Intermediate Hamiltonians for a potential that changes its power in two dimensions

In the continuum in two dimensions, H = −∇² + V(r) (ħ = 1, mass ½), with V(r) = 4r³/(1 + r). Bound the lowest level E with |m| = 1 and with |m| = 2, by splitting off a solvable harmonic Hamiltonian H₀ and projecting the rest on N functions. Errors, in brackets, are relative to the kinetic energy.

Bounds are rounded outwards (lower ones down, upper ones up). Errors come from the printed numbers.

Write H = H₀ + W with W > 0. By Cauchy–Schwarz, W ≥ Σ|i⟩(B⁻¹)ᵢⱼ⟨j| for any N functions, where Bᵢⱼ = ⟨i|1/W|j⟩. Bazley takes H₀'s lowest eigenstates, so the levels are bounded below by those of an N×N matrix, but capped at the first level of H₀ that is left out. Ritz's upper bound uses ⟨i|W|j⟩ in place of B⁻¹. Integrals and eigenvalues are enclosed in interval arithmetic, and errors are measured from the middle of a validated node count's interval. The tables give that matrix's lowest eigenvalue, the cap, and the resulting bounds.

For |m| = 1, 5.97265689 < E < 5.97265690, with a kinetic energy near 3.28, and the next level is between 12.798940 and 12.798941, with a kinetic energy near 6.92. The base potential 2.56r² − 1.4 leaves W = 1.4 − 2.56r² + 4r³/(1 + r). H₀'s levels begin 5, 11.4 and 17.8, and its first two reduced radial functions are r^(3/2) e^(−4r²/5) and (1 − 4r²/5)r^(3/2) e^(−4r²/5). In the first, ⟨1/W⟩ ≈ 1.0550823, whose inverse 0.947793 replaces ⟨W⟩ ≈ 0.977008. For N = 2, with normalized functions, B ≈ [[1.055082, 0.07395361], [0.07395361, 0.7867825]] and B⁻¹ ≈ [[0.954079, −0.0896787], [−0.0896787, 1.27943]].
N | matrix's lowest | cap | lower | Ritz | lower, next level
1 | 5.9478 | 11.4 | 5.947 (0.78%) | 5.9771 (0.14%) | 11.40 (20%)
2 | 5.9529 | 17.8 | 5.952 (0.63%) | 5.9747 (0.062%) | 12.68 (1.7%)
3 | 5.96904 | 24.2 | 5.9690 (0.11%) | 5.97295 (0.0089%) | 12.769 (0.43%)
4 | 5.971987 | 30.6 | 5.97198 (0.021%) | 5.972696 (0.0012%) | 12.788 (0.16%)
6 | 5.9725769 | 43.4 | 5.972576 (0.0025%) | 5.9726599 (0.000092%) | 12.79838 (0.0081%)

Lowering the base to 2.56r² − 11 makes W more nearly constant, but lowers the caps. In its lowest state, ⟨1/W⟩ ≈ 0.09458165, whose inverse 10.572875 replaces ⟨W⟩ ≈ 10.57701. For N = 2, with normalized functions, B ≈ [[0.0945816518, 0.00103904958], [0.00103904958, 0.0908240522]] and B⁻¹ ≈ [[10.5742042, −0.120971506], [−0.120971506, 11.0116833]].
N | matrix's lowest | cap | lower | Ritz | lower, next level
1 | 5.972875 | 1.8 | 1.80 (127%) | 5.9771 (0.14%) | 1.8 (159%)
2 | 5.972065 | 8.2 | 5.97206 (0.018%) | 5.9747 (0.062%) | 8.20 (66%)
3 | 5.972413 | 14.6 | 5.97241 (0.0075%) | 5.97295 (0.0089%) | 12.7979 (0.015%)
4 | 5.9725985 | 21 | 5.972598 (0.0018%) | 5.972696 (0.0012%) | 12.79822 (0.010%)
6 | 5.97264863 | 33.8 | 5.9726486 (0.00025%) | 5.9726599 (0.000092%) | 12.798883 (0.00083%)
The cap sets the lower bound on E at N = 1.
The lowered base gives the better lower bound on E at N = 2, 3, 4 and 6.

For |m| = 2, 9.25090881 < E < 9.25090883, with a kinetic energy near 5.05, and the next level is between 16.231617 and 16.231619, with a kinetic energy near 8.75. With the base 2.56r² − 1.4, H₀'s levels begin 8.2, 14.6 and 21, and its first two reduced radial functions are r^(5/2) e^(−4r²/5) and (1 − 8r²/15)r^(5/2) e^(−4r²/5). In the first, ⟨1/W⟩ ≈ 1.002789, whose inverse 0.997219 replaces ⟨W⟩ ≈ 1.06693. For N = 2, with normalized functions, B ≈ [[1.00279, 0.185094], [0.185094, 0.732210]] and B⁻¹ ≈ [[1.04602, −0.264423], [−0.264423, 1.43257]].
N | matrix's lowest | cap | lower | Ritz | lower, next level
1 | 9.1972 | 14.6 | 9.197 (1.1%) | 9.267 (0.32%) | 14.60 (19%)
2 | 9.2357 | 21 | 9.235 (0.32%) | 9.2524 (0.030%) | 16.04 (2.2%)
3 | 9.24735 | 27.4 | 9.2473 (0.071%) | 9.25121 (0.0060%) | 16.210 (0.25%)
4 | 9.250327 | 33.8 | 9.25032 (0.012%) | 9.250947 (0.00076%) | 16.221 (0.12%)
6 | 9.2508608 | 46.6 | 9.250860 (0.00097%) | 9.2509108 (0.000039%) | 16.23114 (0.0055%)

Lowering the base to 2.56r² − 11 makes W more nearly constant, but lowers the caps. In its lowest state, ⟨1/W⟩ ≈ 0.0938469, whose inverse 10.65565 replaces ⟨W⟩ ≈ 10.6669. For N = 2, with normalized functions, B ≈ [[0.0938469328, 0.00259364132], [0.00259364132, 0.0889564781]] and B⁻¹ ≈ [[10.6642424, −0.310929798], [−0.310929798, 11.2505178]].
N | matrix's lowest | cap | lower | Ritz | lower, next level
1 | 9.25565 | 5 | 5.00 (84%) | 9.267 (0.32%) | 5.0 (128%)
2 | 9.250432 | 11.4 | 9.25043 (0.0095%) | 9.2524 (0.030%) | 11.40 (55%)
3 | 9.250663 | 17.8 | 9.25066 (0.0049%) | 9.25121 (0.0060%) | 16.23078 (0.0096%)
4 | 9.2508563 | 24.2 | 9.250856 (0.0010%) | 9.250947 (0.00076%) | 16.23090 (0.0082%)
6 | 9.25090375 | 37 | 9.2509037 (0.00010%) | 9.2509108 (0.000039%) | 16.231568 (0.00057%)
The cap sets the lower bound on E at N = 1.
The lowered base gives the better lower bound on E at N = 2, 3, 4 and 6.